Stability against breakup of a biexciton with hole masses 10 and 1 and electron masses 5 and 2

Four point charges move in continuous three-dimensional space, with H = Σ pᵢ²/2mᵢ + Σᵢ<ⱼ qᵢqⱼ/rᵢⱼ and ħ = 1. Particles 1 to 4 have charges +1, −1, −1, +1 and masses 10, 5, 2, 1. E is the bottom of the spectrum, at zero total momentum. Labels such as 12 name groups of particles. Is there a bound state, and by how much?

All bounds are rounded outwards (lower ones down, upper ones up). Percentages come from the printed numbers and, except the first trial function's, are rounded down.

By the HVZ theorem the continuum starts at the lowest breakup into two fragments. A trial energy proves binding only against lower bounds on those. A fragment with no attraction counts as 0, and a pair with attraction −g/r and ν = 1/mᵢ + 1/mⱼ has −g²/(2ν). Triples are bounded below by a verified local energy (Barta) or by their pairs. Upper bounds come from Gaussians or from their own breakups. Rounded outwards:
12: g = 1, ν = 0.3, energy [−1.666667, −1.666666]
13: g = 1, ν = 0.6, energy [−0.833334, −0.833333]
24: g = 1, ν = 1.2, energy [−0.416667, −0.416666]
34: g = 1, ν = 1.5, energy [−0.333334, −0.333333]
123: [−1.669620, −1.666666], not shown to be below its pair 12
124: [−1.669220, −1.666666], not shown to be below its pair 12
134: [−0.834750, −0.833333], not shown to be below its pair 13
234: [−0.421610, −0.417834], at least 0.28% below its pair 24

The breakups are:
fragments | their charges | energy
12 + 34 | 0, 0 | [−2.000001, −1.999999]
124 + 3 | +1, −1 | [−1.669220, −1.666666]
123 + 4 | −1, +1 | [−1.669620, −1.666666]
13 + 24 | 0, 0 | [−1.250001, −1.249999]
134 + 2 | +1, −1 | [−0.834750, −0.833333]
234 + 1 | −1, +1 | [−0.421610, −0.417834]
14 + 23 | +2, −2 | 0
The lowest is 12 + 34.

A first trial function is exp(−Σ aᵢⱼrᵢⱼ²), with a₁₂ = 3.1, a₁₃ = 0.0053, a₂₄ = 0.0013, a₃₄ = 0.12 and the rest zero. Its kinetic energy is (3/2)Σaν ≈ (3/2)(3.1 × 0.3 + 0.0053 × 0.6 + 0.0013 × 1.2 + 0.12 × 1.5) ≈ 1.672. Each ⟨1/r⟩ is √(8/(πΩ)), where Ω is the pair's resistance in a network of conductances aᵢⱼ: Ω₁₂ = 0.3225, Ω₁₃ = 151.8, Ω₁₄ = 156.9, Ω₂₃ = 152.0, Ω₂₄ = 157.0, Ω₃₄ = 8.261. The potential energy is −2.810 − 0.1295 + 0.1274 + 0.1294 − 0.1274 − 0.5552 ≈ −3.365. The total, about −1.693, is 15% short of −2.000001.

Sums of such Gaussians, with every aᵢⱼ locally optimized as a random search adds terms, under a growing cap on their widths, give in ball arithmetic the upper bounds U. Margins are relative, and rounded down.
Gaussians | U | margin below −2.000001 | seconds
1 | −1.6942 | −15.3% | 0.08
3 | −1.9359 | −3.21% | 0.3
8 | −1.9935 | −0.326% | 0.7
20 | −1.999242 | −0.0380% | 1.6
60 | −1.999877 | −0.00620% | 3.9
200 | −1.999936 | −0.00325% | 12

The best U stays 6.3×10⁻⁵ above the fragments' upper bound, with ⟨r₂₄⟩ = 86 in the last trial state. So no binding is found, though these bounds don't exclude it. A separate splitting of H into triples gives E ≥ −2.0516, so the binding energy is at most 0.0517.